Does a stack of four dielectric layers reflect at every angle up to 90°?

An infinite stack of period 1 has thicknesses d = 0.1, 0.6, 0.1 and 0.2 and permittivities ε = 10, 12.5, 2.5 and 2. Let ν be the period over the vacuum wavelength, and λ = (2πν)². Light that has angle θ in vacuum obeys −(p u′)′ = λ w u, with p = 1 and w = ε − sin²θ for TE waves, or p = 1/ε and w = 1 − sin²θ/ε for TM waves. The first gap runs from ν₁ to ν₂. Is any frequency in it for both polarizations and all θ ≤ 90°?

Bounds are rounded outwards (lower ones down, upper ones up). Percentages come from the printed numbers.

As θ grows w falls, so by min–max every edge rises, and only ν₂ at 0° and ν₁ at 90° matter. At 0° the two polarizations have the same bands, so start there with TE. The edges are the two lowest antiperiodic eigenvalues λⱼ = 1/xⱼ, and by Hadamard's theorem the period's transfer matrix has (2 + tr T)/4 = Π(1 − λxⱼ). A layer with r = d/p, m = wd and φ² = λrm multiplies (u, pu′) by [[cos φ, r sin φ/φ], [−λm sin φ/φ, cos φ]]. The running product T is a power series with exact rational coefficients, shown here cut short and rounded:

through layer | r | m | T₁₁ | T₁₂ | T₂₁ | T₂₂
1 | 0.1 | 1 | 1 − 0.05λ + 0.00041667λ² | 0.1 − 0.0016667λ | −λ + 0.016667λ² | 1 − 0.05λ + 0.00041667λ²
2 | 0.6 | 7.5 | 1 − 2.9λ + 1.4167λ² | 0.7 − 0.70667λ | −8.5λ + 8.2667λ² | 1 − 3.05λ + 1.5317λ²
3 | 0.1 | 0.25 | 1 − 3.7625λ + 2.2832λ² | 0.8 − 1.0208λ | −8.75λ + 9.0990λ² | 1 − 3.2375λ + 1.7472λ²
4 | 0.2 | 0.4 | 1 − 5.5525λ + 4.2770λ² | 1 − 1.703λ | −9.15λ + 10.959λ² | 1 − 3.5975λ + 2.2896λ²

The full, unrounded product has
(2 + tr T)/4 ≈ 1 − 2.2875 λ + 1.64166 λ² − 0.460756 λ³ + 0.0686287 λ⁴ − 0.00633431 λ⁵ + …

The xⱼ are the Green's operator's eigenvalues, all positive, and Newton's identities give its traces sₙ = Σ xⱼⁿ:
s₁ = Σr Σm/4 = 1×9.15/4 = 2.2875
s₂ ≈ 2.2875 s₁ − 1.64166 × 2 ≈ 1.94934
s₃ ≈ 2.2875 s₂ − 1.64166 s₁ + 0.460756 × 3 ≈ 2.08609
s₄ ≈ 2.2875 s₃ − 1.64166 s₂ + 0.460756 s₁ − 0.0686287 × 4 ≈ 2.35124
s₅ ≈ 2.2875 s₄ − 1.64166 s₃ + 0.460756 s₂ − 0.0686287 s₁ + 0.00633431 × 5 ≈ 2.72666

Since x₁ ≤ s₁, ν₁ ≥ 0.105 (Lyapunov, Krein). The ratio sₙ/sₙ₋₁ bounds x₁ from below, being a weighted mean of the xⱼ. Likewise the roots of (s₃ − xs₂)(s₅ − xs₄) = (s₄ − xs₃)² are Ritz values, and bound x₁ and x₂ from below. From these s₂ to s₅, x² − 1.7716x + 0.68969 ≈ 0, so x₁ ≥ 1.1939 and x₂ ≥ 0.577. Each leaves less of s₅ for the other: x₁⁵ + x₂⁵ ≤ s₅, with x₂ ≤ x₁, gives x₁ ≤ 1.2164 and x₂ ≤ 0.787. The exact traces confirm all four. Without rounding, in terms of ν = 1/(2π√x), and ending at other traces, against a true gap of about 0.0477416 (uncertified, from the roots of 2 + tr T):

last trace | ν₁ | ν₂ | share of the gap proved
1 | ≥ 0.105 | ≥ 0.148 | none
2 | [0.134, 0.173] | ≥ 0.160 | none
3 | [0.140, 0.154] | ≥ 0.163 | 18.9%
4 | [0.1430, 0.1491] | [0.167, 0.349] | 37.5%
5 | [0.1443, 0.1457] | [0.179, 0.210] | 69.8%
6 | [0.14472, 0.14487] | [0.1893, 0.1948] | 93.1%
7 | [0.144772, 0.144784] | [0.19200, 0.19284] | 98.9%
8 | [0.1447761, 0.1447772] | [0.19244, 0.19257] | 99.8%
9 | [0.1447764, 0.1447766] | [0.192506, 0.192526] | 99.97%

For TM at 90°:

through layer | r | m | T₁₁ | T₁₂ | T₂₁ | T₂₂
1 | 1 | 0.09 | 1 − 0.045λ + 0.0003375λ² | 1 − 0.015λ | −0.09λ + 0.00135λ² | 1 − 0.045λ + 0.0003375λ²
2 | 7.5 | 0.552 | 1 − 2.79λ + 1.2835λ² | 8.5 − 7.5975λ | −0.642λ + 0.59337λ² | 1 − 2.667λ + 1.1968λ²
3 | 0.25 | 0.06 | 1 − 2.958λ + 1.4532λ² | 8.75 − 8.3286λ | −0.702λ + 0.765735λ² | 1 − 3.1845λ + 1.6739λ²
4 | 0.4 | 0.1 | 1 − 3.2588λ + 1.8206λ² | 9.15 − 9.7801λ | −0.802λ + 1.0762λ² | 1 − 4.0795λ + 2.5764λ²

The full, unrounded product has
(2 + tr T)/4 ≈ 1 − 1.834575 λ + 1.099243 λ² − 0.2611246 λ³ + 0.03308671 λ⁴ − 0.002602699 λ⁵ + …

s₁ = Σr Σm/4 = 9.15×0.802/4 = 1.834575
s₂ ≈ 1.834575 s₁ − 1.099243 × 2 ≈ 1.167179
s₃ ≈ 1.834575 s₂ − 1.099243 s₁ + 0.2611246 × 3 ≈ 0.9080075
s₄ ≈ 1.834575 s₃ − 1.099243 s₂ + 0.2611246 s₁ − 0.03308671 × 4 ≈ 0.7295003
s₅ ≈ 1.834575 s₄ − 1.099243 s₃ + 0.2611246 s₂ − 0.03308671 s₁ + 0.002602699 × 5 ≈ 0.5972947

From these s₂ to s₅, x² − 1.28830x + 0.377222 ≈ 0, so x₁ ≥ 0.83833 and x₂ ≥ 0.449. Then x₁ ≤ 0.89649 and x₂ ≤ 0.713. The exact traces confirm all four. Without rounding, in terms of ν = 1/(2π√x), and ending at other traces, against a true gap of about 0.0303254:

last trace | ν₁ | ν₂ | share of the gap proved
1 | ≥ 0.117 | ≥ 0.166 | none
2 | [0.153, 0.200] | ≥ 0.182 | none
3 | [0.161, 0.181] | ≥ 0.182 | 3.30%
4 | [0.165, 0.178] | [0.184, 0.480] | 19.8%
5 | [0.1680, 0.1739] | [0.188, 0.238] | 46.5%
6 | [0.1701, 0.1712] | [0.1967, 0.2052] | 84.1%
7 | [0.17053, 0.17065] | [0.2002, 0.2015] | 97.4%
8 | [0.170575, 0.170586] | [0.20081, 0.20098] | 99.7%
9 | [0.1705792, 0.1705803] | [0.200892, 0.200915] | 99.95%

So ν₁ at 90° lies in [0.1705792, 0.1705803] for TM, and nine traces likewise put it in [0.15124, 0.15125] for TE, against [0.192506, 0.192526] for ν₂ at 0°. Hence 0.1705803 < ν < 0.192506 is in the gap throughout, which is 46% of the gap proved at 0°.